The best shape of cluster for the spinless t–V model on the square lattice with diagonal bonds at n = 1/2

Spinless fermions move on an infinite two-dimensional lattice. The bond vectors, in the lattice basis, are of two types:
  α (sides): (1,0), (0,1), with t = 1, V = 1
  β (diagonals): (1,1), (1,−1), with t = −0.3, V = 0.3
Each site has eight bonds.

  H = Σ_bonds [−t T_ij + V q_i q_j],

with T_ij = c†_i c_j + h.c. and q_i = n_i − ½. There are n = 1/2 fermions per site, and e is the ground-state energy per site.

Which of these clusters of five sites gives the highest lower bound on e? Sites are named by position, so 10 is the site at (1,0).
  (a) 00 02 11 21 30
  (b) 00 02 11 21 31
  (c) 01 02 10 12 23
  (d) 01 02 11 20 22
  (e) 01 02 03 10 11
  (f) 00 01 02 10 12
  (g) 01 02 10 11 21
  (h) 01 10 11 12 21
  (i) 00 01 02 10 11

Bounds are rounded outwards (lower ones down, upper ones up). Gaps come from the printed numbers.

Averaging a ground state over the lattice's symmetries keeps its energy and gives equivalent terms equal means. So if a cluster operator h has the same total coefficient, for each type of term, as one cell of H − μ Σ q_i, then e = ⟨h⟩, which is at least the lowest level λ of h over all sectors of particle number. Each bound has its own best μ, and a cluster's means refer to a mixture of the lowest states of h with the right density. A cell has two α bonds and two β bonds, so with the sites numbered as listed, equal weights are:
cluster | bonds | shape | weight of a bond (α, β) | of a site
(a) | α 34, β 13 23 45 | tree | 2, 2/3 | 1/5
(b) | α 34 45, β 13 23 | tree | 1, 1 | 1/5
(c) | α 12 24, β 13 14 45 | triangle, two dangling sites | 1, 2/3 | 1/5
(d) | α 12 13, β 23 34 35 | triangle, two dangling sites | 1, 2/3 | 1/5
(e) | α 12 15 23 45, β 14 25 | two triangles, one dangling site | 1/2, 1 | 1/5
(f) | α 12 14 23 35, β 24 25 | two triangles | 1/2, 1 | 1/5
(g) | α 12 14 34 45, β 13 24 35 | three triangles | 1/2, 2/3 | 1/5
(h) | α 13 23 34 35, β 12 14 25 45 | four triangles | 1/2, 1/2 | 1/5
(i) | α 12 14 23 25 45, β 15 24 35 | five triangles | 2/5, 2/3 | 1/5

Upper bounds come from trial states. Uncorrelated sites, filled at random, have energy 0. A Hartree–Fock state in a doubled cell (densities that differ by up to 0.45 on equivalent sites) gives e ≤ −0.9141. Separate strips holding 17/20 of the bonds, in matrix-product states of bond dimension 50, give e ≤ −0.8745. A gap is the distance from a lower bound to −0.9141, relative to the energy 0.9141 gained over the uncorrelated sites.

Each bound is at its best μ. N lists the particle numbers in one optimal mixture, with uncertified probabilities.
cluster | equal weights | optimized weights | gap | N | seconds
(a) | −2.5453 | −2.5368 | 178% | 1 (0.03), 2 (0.47), 3 (0.47), 4 (0.03) | <0.1
(b) | −2.0680 | −2.0296 | 122% | 2 (0.50), 3 (0.50) | <0.1
(c) | −1.9450 | −1.6678 | 82% | 1 (0.16), 2 (0.34), 3 (0.34), 4 (0.16) | <0.1
(d) | −1.9457 | −1.6678 | 82% | 1 (0.17), 2 (0.33), 3 (0.34), 4 (0.16) | <0.1
(e) | −1.6570 | −1.5652 | 71% | 2 (0.50), 3 (0.50) | <0.1
(f) | −1.6405 | −1.6078 | 76% | 2 (0.50), 3 (0.50) | <0.1
(g) | −1.5839 | −1.4010 | 53% | 1 (0.010), 2 (0.508), 3 (0.455), 4 (0.027) | <0.1
(h) | −1.3143 | −1.3002 | 42% | 2 (0.50), 3 (0.50) | <0.1
(i) | −1.3432 | −1.1930 | 31% | 2 (0.50), 3 (0.50) | <0.1

Cluster (i) is best after optimization, while with equal weights (h) is best. Here a cluster with more bonds always gives the better optimized bound. Reweighting helps (d) most, by 0.2779.

The weights of (a), at μ = 0, round to
  h = −2 T_34 + 0.58(T_13 + T_23)/2 + 0.02 T_45 + 2 q_3 q_4 + 0.63(q_1 q_3 + q_2 q_3)/2 − 0.03 q_4 q_5.
With 0, 1, 2, … fermions the lowest levels are about 0.65, −2.537, −2.537, −2.537, −2.537, 0.65. The proved minimum gives e ≥ −2.5371. A separate certificate, not shown, has less rounded coefficients, and its own minimum over all particle numbers gives −2.5368.

The weights of (h), at μ = −0.54, round to
  h = −2(T_13 + T_23 + T_34 + T_35)/4 + 0.6(T_12 + T_14 + T_25 + T_45)/4 + 2(q_1 q_3 + q_2 q_3 + q_3 q_4 + q_3 q_5)/4 + 0.6(q_1 q_2 + q_1 q_4 + q_2 q_5 + q_4 q_5)/4 + 0.16(q_1 + q_2 + q_4 + q_5)/4 + 0.38 q_3.
The levels are about 0.38, −1.00, −1.300, −1.300, −1.19, 0.92. The proved minimum gives e ≥ −1.3005. A separate certificate with less rounded coefficients gives −1.3002.

For (i), at μ = −1.166, h is the sum over rows of the coefficient times the average of the operators.
operators | equal share | mean at equal shares (uncertified) | optimized coefficient, rounded
T_ij on α bonds, total −2:
  T_12 | 1/5 | 0.38 | −0.605
  T_14 | 1/5 | 0.58 | −0.466
  T_23 | 1/5 | 0.80 | 0
  T_25 | 1/5 | 0.32 | −0.496
  T_45 | 1/5 | 0.63 | −0.433
T_ij on β bonds, total 0.6:
  T_15 | 1/3 | −0.03 | 0.295
  T_24 | 1/3 | −0.06 | 0.305
  T_35 | 1/3 | −0.24 | 0
q_i q_j on α bonds, total 2:
  q_1 q_2 | 1/5 | −0.07 | 0.028
  q_1 q_4 | 1/5 | −0.11 | 0.057
  q_2 q_3 | 1/5 | −0.17 | 0.891
  q_2 q_5 | 1/5 | −0.04 | 0.769
  q_4 q_5 | 1/5 | −0.12 | 0.255
q_i q_j on β bonds, total 0.6:
  q_1 q_5 | 1/3 | 0.02 | −0.086
  q_2 q_4 | 1/3 | 0.01 | 0.033
  q_3 q_5 | 1/3 | −0.003 | 0.653
q_i, total 1.166:
  q_1 | 1/5 | −0.06 | 0.296
  q_2 | 1/5 | 0.08 | 0.292
  q_3 | 1/5 | −0.11 | −0.011
  q_4 | 1/5 | 0.03 | 0.292
  q_5 | 1/5 | 0.05 | 0.297
The levels are about 0.07, −1.03, −1.194, −1.193, −0.91, 1.23. The proved minimum gives e ≥ −1.1938. A separate certificate with less rounded coefficients gives −1.1930. Equal weights let ⟨T_23⟩ exceed ⟨T_25⟩ by 0.48, and the optimum brings both to about 0.48.

The gap 0.2789 of (i) splits among the terms of H by the difference of their uncertified means:
term | coefficient per site | mean in the bound | in the best trial state | part of the gap
T_ij on α bonds | −2 | 0.4835 | 0.3832 | 0.201
T_ij on β bonds | 0.6 | −0.0207 | 0.0000 | 0.012
q_i q_j on α bonds | 2 | −0.1132 | −0.0882 | 0.050
q_i q_j on β bonds | 0.6 | 0.0213 | 0.0476 | 0.016

Two shapes can share H, each adding its own λ. Pairing (i) with (h) gives −1.1720, and pairing it with (a), (b), (c), (d), (e), (f) or (g) gains nothing at this precision.

Result: −1.1720 ≤ e ≤ −0.9141, a gap of 28%. The lower bound comes from pairing (i) with (h), by a separate certificate that is not shown.

With V tripled, the optimized bounds become (a) −3.5674, (b) −2.8363, (c) −2.1957, (d) −2.1957, (e) −2.0671, (f) −2.0979, (g) −1.8078, (h) −1.6353 and (i) −1.6572, so now (h) is best.